Choosing N-representability conditions beyond P, Q and G: 4 electrons in 8 orbitals of VNH⁻

VNH⁻. It lies along z. Bond lengths in Å: V–N 1.70. We keep 4 electrons in 8 localized ROHF/def2-SVP orbitals of the triplet, and freeze the other 28. Filled in the mean field: 1 = πx(V–N). Half filled: 2 = dxy(V), 3 = dx²−y²(V). Empty: 4 = πx*(V–N), 5 = outer dx²−y²(V), 6 = outer dxy(V), 7 = outer πx(V–N), 8 = outer πx′(V–N). Outer orbitals lie beyond the valence shells.

H = Σ h_pq E_pq + ½ Σ (pq|rs)(E_pq E_rs − δ_qr E_ps), where E_pq = a_p†a_q + b_p†b_q, and a and b annihilate up and down electrons. Our bounds are for this finite model, defined by these rounded integrals, with h_pq = h_qp, (pq|rs) = (qp|rs) = (rs|pq) and all others zero. Repulsion integrals under 10 were replaced by their mean field. All energies are in millihartree.
h11 = −1355, h22 = −1660, h33 = −1660, h44 = −1499, h55 = −445, h66 = −444, h77 = −440, h88 = −569, h14 = −173, h17 = −149, h18 = 150, h26 = 225, h35 = 225, h47 = −242, h48 = 131, h78 = −199
(11|11) = 527, (11|22) = 335, (11|33) = 335, (11|44) = 400, (11|55) = 291, (11|66) = 290, (11|77) = 305, (11|88) = 443, (22|22) = 754, (22|33) = 722, (22|44) = 613, (22|55) = 493, (22|66) = 508, (22|77) = 386, (22|88) = 316, (33|33) = 754, (33|44) = 613, (33|55) = 508, (33|66) = 493, (33|77) = 386, (33|88) = 316, (44|44) = 607, (44|55) = 435, (44|66) = 435, (44|77) = 385, (44|88) = 361, (55|55) = 415, (55|66) = 395, (55|77) = 327, (55|88) = 287, (66|66) = 415, (66|77) = 327, (66|88) = 287, (77|77) = 322, (77|88) = 295, (88|88) = 405
(14|14) = 98, (17|17) = 26, (18|18) = 86, (23|23) = 16, (24|24) = 24, (26|26) = 101, (34|34) = 24, (35|35) = 101, (47|47) = 52, (48|48) = 57, (56|56) = 10, (57|57) = 22, (58|58) = 20, (67|67) = 22, (68|68) = 20, (78|78) = 58
(11|14) = −84, (11|17) = 33, (11|18) = −107, (11|26) = −28, (11|35) = −28, (11|47) = 12, (11|48) = 85, (11|78) = −106, (22|14) = 128, (22|17) = 58, (22|18) = −21, (22|26) = −181, (22|35) = −171, (22|47) = 103, (22|48) = −62, (33|14) = 128, (33|17) = 58, (33|18) = −21, (33|26) = −171, (33|35) = −181, (33|47) = 103, (33|48) = −62, (44|14) = 83, (44|17) = 61, (44|18) = −59, (44|26) = −132, (44|35) = −132, (44|47) = 87, (44|48) = −29, (44|78) = −33, (55|14) = 71, (55|17) = 32, (55|26) = −73, (55|35) = −71, (55|47) = 45, (55|48) = −32, (66|14) = 71, (66|17) = 32, (66|26) = −71, (66|35) = −73, (66|47) = 45, (66|48) = −32, (77|14) = 29, (77|17) = 25, (77|18) = −31, (77|26) = −43, (77|35) = −43, (77|47) = 16, (77|48) = −10, (88|14) = −62, (88|17) = 33, (88|18) = −90, (88|26) = −19, (88|35) = −19, (88|48) = 68, (88|78) = −77
(14|18) = 52, (14|26) = −43, (14|35) = −43, (14|47) = 40, (14|48) = −66, (14|78) = 45, (17|18) = −32, (17|26) = −22, (17|35) = −22, (17|78) = −10, (18|26) = 11, (18|35) = 11, (18|47) = 12, (18|48) = −49, (18|78) = 41, (26|35) = 90, (26|47) = −52, (26|48) = 25, (26|78) = 10, (35|47) = −52, (35|48) = 25, (35|78) = 10, (47|48) = −24, (48|78) = −41, (57|58) = 15, (67|68) = 15

How cheaply can we bound the energy E of the lowest triplet to within 0.4? The variational 2-RDM (two-electron reduced density matrix) lower bound, or bootstrap, is a semidefinite program. Its unknowns are the one- and two-body moments (expectation values), and it minimizes ⟨H⟩ under conditions that the true state meets. The moments that it finds, the minimizer, need not be those of any state. They can be taken real, and averaged over spin rotations and the changes of orbitals' signs that leave H unchanged. For an open shell, averaging over rotations makes the program smaller but the bound weaker. We start with the sum rules ⟨N⟩ = 4, ⟨E_pq N⟩ = 4⟨E_pq⟩ and ⟨S²⟩ = 2, and with ⟨O†O⟩ ≥ 0 for every O that removes two electrons (the P condition), adds two (Q) or moves one (G). At each step we try further conditions, going on to larger ones, up to a limit, if none gains much. We shortlist them by their results, and from that list keep the cheapest that meets the target, or else the cheapest that gains at least half as much as the best.

For orbital 1, say, n1 = E11, m1 = 2 − n1, q1 = n1 − 1, S1 is its spin, and z1, s1 and d1 project on zero, single and double occupation. A configuration lists the number of electrons in each orbital. The upper bound comes from a trial state, here the lowest triplet eigenvector, at −3495.471. Its main configurations, with their weights rounded down, are 21100000 93.2%, 01120000 2.3%, 11110000 2.2%, 01110001 0.52%, 11011000 0.34%, 10110100 0.34%. Numbers are computed in floating point unless they are called proved. Proved bounds are rounded outwards. Unproved energies and gains can be off by 1 in their last digit, as we round them so that they add up. Working uses the printed numbers, an expectation value given without working uses the unrounded moments, and a 0 may be a small number rounded.

Step 1. P, Q and G give −3500.155, which leaves a gap of 4.684. We show a few of the moments, rounded, in units of 10⁻⁴. We mostly pick ones that differ a lot from the trial state's, or that a test below depends on.
moment | meaning | trial state | minimizer
q2 | excess electrons in dxy(V) | −72 | −320
m1n4 | holes in πx(V–N) times electrons in πx*(V–N) | 1373 | 1674
m1n6 | holes in πx(V–N) times electrons in outer dxy(V) | 54 | 105
q2q3 | excess electrons in dxy(V) times excess electrons in dx²−y²(V) | 20 | −200
S2·S4 | spin correlation of dxy(V) and πx*(V–N) | 36 | 274
S3·S4 | spin correlation of dx²−y²(V) and πx*(V–N) | 36 | 275
E52E63 | electrons from dxy(V) to outer dx²−y²(V) and from dx²−y²(V) to outer dxy(V) | 449 | 694
Against the trial state, the minimizer changes the terms of H that move no electrons by +7.34. Among the others, it saves most on moving two electrons from dxy(V) and dx²−y²(V) to outer dx²−y²(V) and outer dxy(V) (−4.41), then an electron from πx(V–N) to πx*(V–N) (−2.20), then a pair from πx(V–N) to πx*(V–N) (−2.10).

Erdahl's T2 condition is ⟨O†O + OO†⟩ ≥ 0 for any sum O of products of a creator followed by two annihilators. The three-body terms cancel. The negative eigenvalues of the whole T2 matrix, over spin orbitals, add up to −3340 in those units, with most weight on products of the orbitals 1†13 (10%), 1†12 (10%), 3†14 (9%) and 2†14 (9%).

To find the numbered tests, we scan thousands of simple inequalities at the minimizer, and pick a few that it breaks, favouring short ones with a large estimated gain.

(1) An odd number of electrons in πx(V–N), πx*(V–N) and outer πx′(V–N) leaves a net spin. With Y = m1 − n4 − 2 n6 − n8 + 1 and T = S1 + S4 + S8, Y + 2Tz is odd, so its square is at least 1, and averaging over rotations gives 3Y² + 4T² ≥ 3.
⟨Y²⟩ = ⟨1 + 3 m1 − n4 − n8 + 2 z1 + 2 d4 + 8 d6 + 2 d8 − 2 m1n4 − 4 m1n6 − 2 m1n8 + 4 n4n6 + 2 n4n8 + 4 n6n8⟩ = 10000 + 3(1063) − 1369 − 142 + 2(359) + 2(276) + 8(0) + 2(22) − 2(1674) − 4(105) − 2(246) + 4(50) + 2(70) + 4(4) = 9088
⟨T²⟩ = ⟨¾ s1 + ¾ s4 + ¾ s8 + 2 S1·S4 + 2 S1·S8 + 2 S4·S8⟩ = ¾(345) + ¾(817) + ¾(99) + 2(−228) + 2(−23) + 2(−41) ≈ 362
⟨3Y² + 4T² − 3⟩ = 3(9088) + 4(362) − 30000 = −1288, which is impossible. The trial state gives 211.

(2) X = −q2 − q3, or 2 less the electrons in dxy(V) and dx²−y²(V), takes integer values, so X² ≥ X.
⟨X⟩ = ⟨−q2 − q3⟩ = −(−320) − (−318) = 638
⟨X²⟩ = ⟨2 − s2 − s3 + 2 q2q3⟩ = 20000 − 9672 − 9674 + 2(−200) = 254
⟨½X(X − 1)⟩ = ½(254) − ½(638) = −192, which is impossible. The trial state gives 20.5.

T2′ extends T2 by letting each of its two squares add its own single annihilators, on any of the same orbitals, to O. Braces limit O to some orbitals. Three sets in braces give the orbitals for each of O's three factors. Doublet or quartet limits O to that spin. We can ask that a few orbitals have a positive reduced density matrix, with only the electron numbers and spins that the other orbitals can complete. Its higher moments are new unknowns, shared with any other condition on those orbitals.
A condition's cost is its number of Lagrange multipliers: one for an equation or inequality, and r(r + 1)/2 for each spin block with r rows, which makes 6304 for P, Q and G. Its least eigenvalue is that of its matrix at the current minimizer, in the moments' units, with a row for each distinct product of operators. Its gain is the rise in the bound when we add it and solve again. A density matrix has a row for each allowed state. Higher moments are chosen to make the least eigenvalue as large as possible, even where kept conditions share them.
To search for good orbitals for a type of condition, we estimate the gains of many choices, solve with up to three of the most promising, and list the best. Other candidates may just take the orbitals of a numbered test. In all we solve with 14 conditions, and list 9.
condition | cost | least eigenvalue | gain
(1) alone | 1 | – | 0.799
(2) alone | 1 | – | 1.484
(2) for every choice of orbitals | 28 | – | 1.484
quartet T2 on {1,2,3,4} | 300 | −68 | 0.141
density matrix of {1,4,6,8} | 427 | −3.9 | 1.601
density matrix of {1,2,3,4} | 427 | −13 | 2.491
T2 on {2,3,6}†{1,4}{4,5,8} | 681 | −157 | 1.111
quartet T2 on {1,4}†{1,3,4,5,6,8}{2,3,4,5,6,8} | 903 | −76 | 0.220
T2′ on {1,2,3}†{1,4}{4,6,8} | 1155 | −151 | 0.884
We keep (2) alone, and the gap falls to 3.200.

Step 2.
moment | meaning | trial state | minimizer
q2 | excess electrons in dxy(V) | −72 | −213
m1n4 | holes in πx(V–N) times electrons in πx*(V–N) | 1373 | 1596
S2·S4 | spin correlation of dxy(V) and πx*(V–N) | 36 | 210
S3·S4 | spin correlation of dx²−y²(V) and πx*(V–N) | 36 | 212
E52E63 | electrons from dxy(V) to outer dx²−y²(V) and from dx²−y²(V) to outer dxy(V) | 449 | 674

The negative eigenvalues of T2 add up to −2497, led by 4†34 (12%), 4†24 (12%), 3†14 (8%) and 2†14 (8%).

(3) X = −q2 − q3 − n6, or 2 less the electrons in dxy(V), dx²−y²(V) and outer dxy(V), takes integer values, so X² ≥ X.
⟨X⟩ = ⟨−q2 − q3 − n6⟩ = −(−213) − (−210) − 80 = 343
⟨X²⟩ = ⟨2 + n6 − s2 − s3 + 2 d6 + 2 q2q3 + 2 q2n6 + 2 q3n6⟩ = 20000 + 80 − 9754 − 9757 + 2(1) + 2(−33) + 2(−61) + 2(−31) = 321
⟨½X(X − 1)⟩ = ½(321) − ½(343) = −11, which is impossible. The trial state gives 0.

(4) An odd number of electrons in πx(V–N), πx*(V–N) and outer πx′(V–N) leaves a net spin. With Y = m1 − n4 − 2 n5 − n8 + 1 and T = S1 + S4 + S8, Y + 2Tz is odd, so 3Y² + 4T² ≥ 3.
⟨Y²⟩ = ⟨1 + 3 m1 − n4 − n8 + 2 z1 + 2 d4 + 8 d5 + 2 d8 − 2 m1n4 − 4 m1n5 − 2 m1n8 + 4 n4n5 + 2 n4n8 + 4 n5n8⟩ = 10000 + 3(1062) − 1175 − 132 + 2(360) + 2(341) + 8(0) + 2(21) − 2(1596) − 4(86) − 2(218) + 4(42) + 2(74) + 4(3) = 9679
⟨T²⟩ = ⟨¾ s1 + ¾ s4 + ¾ s8 + 2 S1·S4 + 2 S1·S8 + 2 S4·S8⟩ = ¾(343) + ¾(493) + ¾(90) + 2(−231) + 2(−23) + 2(−38) = 110.5
⟨3Y² + 4T² − 3⟩ = 3(9679) + 4(110.5) − 30000 = −521, which is impossible. The trial state gives 211. Mixing in 521/732 ≈ 71% of the trial state would repair it, so alone it can close at most that much of the gap.

(5) The spin of dx²−y²(V) can couple to πx*(V–N) only while that holds one electron, and S3·S4 is −¾ in a singlet and ¼ in a triplet. So S3·S4 ≤ ¼ s4.
⟨¼ s4 − S3·S4⟩ = ¼(493) − 212 ≈ −89, which is impossible. The trial state gives 53. So alone it can close at most 89/142 ≈ 63% of the gap.

We solve with 14 conditions, and list 11.
condition | cost | least eigenvalue | gain
(5) alone | 1 | – | 0.124
(4) alone | 1 | – | 0.058
density matrix of {3,4} | 14 | −44 | 0.124
(3) for every choice of orbitals | 56 | – | 0.127
density matrix of {2,3,6} | 77 | −0.38 | 0.090
T2 on {2,3}†{1,8}{4,8} | 126 | −95 | 0.459
quartet T2 on {1,3,4,8} | 300 | −40 | 0.033
density matrices of {1,2,4}, {1,3,4}, {2,4,8} and {3,4,8} | 308 | −20 | 0.923
T2′ on {4,8}†{2,3}{4,8} | 336 | −133 | 0.429
density matrix of {1,2,3,4} | 427 | −11 | 1.007
density matrix of {1,4,5,8} | 427 | −0.93 | 0.259
We keep the density matrices of {1,2,4}, {1,3,4}, {2,4,8} and {3,4,8}, and the gap falls to 2.277.

Step 3.
moment | meaning | trial state | minimizer
n4 | electrons in πx*(V–N) | 835 | 979
q2 | excess electrons in dxy(V) | −72 | −128
s2 | dxy(V) singly occupied | 9928 | 9856
q2q3 | excess electrons in dxy(V) times excess electrons in dx²−y²(V) | 20 | −16
E52E63 | electrons from dxy(V) to outer dx²−y²(V) and from dx²−y²(V) to outer dxy(V) | 449 | 693

The negative eigenvalues of T2 add up to −630, led by 5†33 (4%), 6†22 (4%), 5†23 (4%) and 6†23 (4%).

(6) X = −q2 − q3 − n5, or 2 less the electrons in dxy(V), dx²−y²(V) and outer dx²−y²(V), takes integer values, so X² ≥ X.
⟨X⟩ = ⟨−q2 − q3 − n5⟩ = −(−128) − (−128) − 81 = 175
⟨X²⟩ = ⟨2 + n5 − s2 − s3 + 2 d5 + 2 q2q3 + 2 q2n5 + 2 q3n5⟩ = 20000 + 81 − 9856 − 9856 + 2(0) + 2(−16) + 2(−33) + 2(−59) = 153
⟨½X(X − 1)⟩ = ½(153) − ½(175) = −11, which is impossible. The trial state gives 0.

We solve with 11 conditions, and list 7.
condition | cost | least eigenvalue | gain
(6) for every choice of orbitals | 56 | – | 0.115
quartet T2 on {1,4,7,8} | 300 | −1.6 | 0.034
density matrices of {1,4,8}, {2,5,6}, {3,5,6} and {4,7,8} | 308 | −0.62 | 0.226
T2′ on {6}†{3,5}{1,4,7} | 321 | −2.3 | 0.013
density matrix of {1,2,3,4} | 427 | −0.73 | 0.109
density matrix of {2,3,5,6} | 427 | −1.6 | 0.723
T2 on {2,6}†{3,5}{1,3,4,5,7,8} | 991 | −7.7 | 0.195
The last addition has cut the gain of the density matrix of {1,2,3,4} from 1.007 to 0.109. We keep the density matrix of {2,3,5,6}, and the gap falls to 1.554.

Step 4.
moment | meaning | trial state | minimizer
n4 | electrons in πx*(V–N) | 835 | 959
S2·S4 | spin correlation of dxy(V) and πx*(V–N) | 36 | 70
S3·S4 | spin correlation of dx²−y²(V) and πx*(V–N) | 36 | 70
E41 | an electron from πx(V–N) to πx*(V–N) | 1736 | 1751
E62E53 | electrons from dxy(V) to outer dxy(V) and from dx²−y²(V) to outer dx²−y²(V) | −449 | −588
Against the trial state, the minimizer changes the terms of H that move no electrons by +4.65. Among the others, it saves most on moving two electrons from dxy(V) and dx²−y²(V) to outer dx²−y²(V) and outer dxy(V) (−2.51), then an electron from πx(V–N) to πx*(V–N) (−1.81), then a pair from πx(V–N) to outer πx′(V–N) (−0.84).

T1 is like T2, but for products of three annihilators. The negative eigenvalues of T1 add up to −51, led by 118 (21%), 115 (16%), 116 (15%) and 117 (9%). Those of T2 add up to −325, led by 4†18 (8%), 5†33 (5%), 6†22 (5%) and 6†15 (3%).

We solve with 16 conditions, and list 9.
condition | cost | least eigenvalue | gain
quartet T2 on {1,2,4,8} | 300 | −2.8 | 0.020
density matrix of {1,4,7,8} | 427 | −0.37 | 0.371
T2 on {2,6}†{3,5}{1,4,7,8} | 664 | −5.4 | 0.082
T2′ on {2,6}†{3,5}{1,4,7} | 819 | −5.0 | 0.066
quartet T2 on {1,4,7,8}†{1,6,7,8}{4,6,7,8} | 820 | −1.8 | 0.029
density matrices of {1,3,4,8} and {1,4,7,8} | 854 | −0.59 | 0.429
quartet T2 on {1,3,4,7,8} | 1275 | −3.2 | 0.040
T1 on {1,3,4,5,7,8} | 2695 | −6.8 | 0.174
T2 on {1,3,4,5,8}†{1,3,4}{3,4,8} | 2950 | −3.3 | 0.022
We keep the density matrix of {1,4,7,8}, and the gap falls to 1.183.

Step 5.
moment | meaning | trial state | minimizer
m1 | holes in πx(V–N) | 960 | 1044
S2·S4 | spin correlation of dxy(V) and πx*(V–N) | 36 | 62
S3·S4 | spin correlation of dx²−y²(V) and πx*(V–N) | 36 | 62
E41 | an electron from πx(V–N) to πx*(V–N) | 1736 | 1735
E62E53 | electrons from dxy(V) to outer dxy(V) and from dx²−y²(V) to outer dx²−y²(V) | −449 | −582

The negative eigenvalues of T1 add up to −29, led by 115 (23%), 116 (23%), 118 (19%) and 117 (8%). Those of T2 add up to −189, led by 5†33 (7%), 6†22 (7%), 6†15 (5%) and 5†16 (5%).

We solve with 11 conditions, and list 8.
condition | cost | least eigenvalue | gain
density matrices of {1,2,3}, {1,2,5}, {1,2,6} and {1,2,7} | 308 | −0.12 | 0.003
density matrix of {1,2,3,4} | 427 | −0.04 | 0.058
density matrices of {1,3,4,8} and {1,4,7,8} | 854 | −0.39 | 0.058
T1 on {1,2,3,4,5,7,8} | 6958 | −3.1 | 0.010
T2′ on {2,3,5,6}†{1,4,7}{2,3,5,6} | 7281 | −4.6 | 0.079
quartet T2 on {1,4,5,6,7,8}†{1,3,4,5,6,7,8}{2,3,4,5,6,7,8} | 14196 | −0.40 | 0.003
all of T1 | 15792 | −4.2 | 0.020
quartet T2 | 25200 | −0.43 | 0.010
We keep the density matrix of {1,2,3,4}, and the gap falls to 1.125.

Step 6.
moment | meaning | trial state | minimizer
m1 | holes in πx(V–N) | 960 | 1042
S1·S3 | spin correlation of πx(V–N) and dx²−y²(V) | −39 | −59
S3·S4 | spin correlation of dx²−y²(V) and πx*(V–N) | 36 | 55
E41 | an electron from πx(V–N) to πx*(V–N) | 1736 | 1732
E62E53 | electrons from dxy(V) to outer dxy(V) and from dx²−y²(V) to outer dx²−y²(V) | −449 | −577

The negative eigenvalues of T2 add up to −181, led by 5†33 (6%), 6†22 (6%), 6†15 (5%) and 5†16 (5%).

condition | cost | least eigenvalue | gain
T2′ on {2,3,5,6}†{1,4,7}{2,3,5,6} | 7281 | −5.1 | 0.084
quartet T2 on {1,2,3,4,6,7,8} | 10878 | −0.18 | 0.005
T2′ on {1,2,4,5,6,7,8}†{1,2,3,6}{1,2,5,6,8} | 32112 | −6.4 | 0.330
T2 on {1,2,3,5,6,7}†{2,3,5,6}{1,2,4,6,7,8} | 42981 | −7.4 | 0.129
We keep T2′ on {1,2,4,5,6,7,8}†{1,2,3,6}{1,2,5,6,8}, and the gap falls to 0.795.

In one more step we solve with 5 conditions, but the one that we would keep narrows the gap by only 2%. We stop without it.

These six additions cost 33702, and fall short of the target. Leaving out each addition in turn would lose 0.000, 0.015, 0.376, 0.344, 0.047 and 0.330. For comparison, P, Q and G would leave 2.443 with all of T1 at a cost of 15792, or 0.410 with all of T2′ at a cost of 164856.

For the member of the multiplet with Sz = S, which S₊ annihilates, instead of the average over rotations, P, Q and G alone would cost 18200 and leave an energy gap of 0.438.

For the conditions that we kept, the Lagrange multipliers write H as a constant plus terms with nonnegative expectation values (a sum-of-squares certificate, too long to print). Rounding them and the trial state, checking in exact arithmetic and rounding the result outwards proves −3496.267 ≤ E ≤ −3495.471.
Evaluating the certificate in the trial state shows where the remaining gap is, rounded so as to add up: 0.213 in P, 0.227 in G, 0.052 in the density matrices of {1,2,4}, {1,3,4}, {2,4,8} and {3,4,8}, 0.006 in the density matrix of {2,3,5,6}, 0.013 in the density matrix of {1,4,7,8}, 0.074 in the density matrix of {1,2,3,4} and 0.210 in T2′ on {1,2,4,5,6,7,8}†{1,2,3,6}{1,2,5,6,8}. The other conditions have under 0.001 each.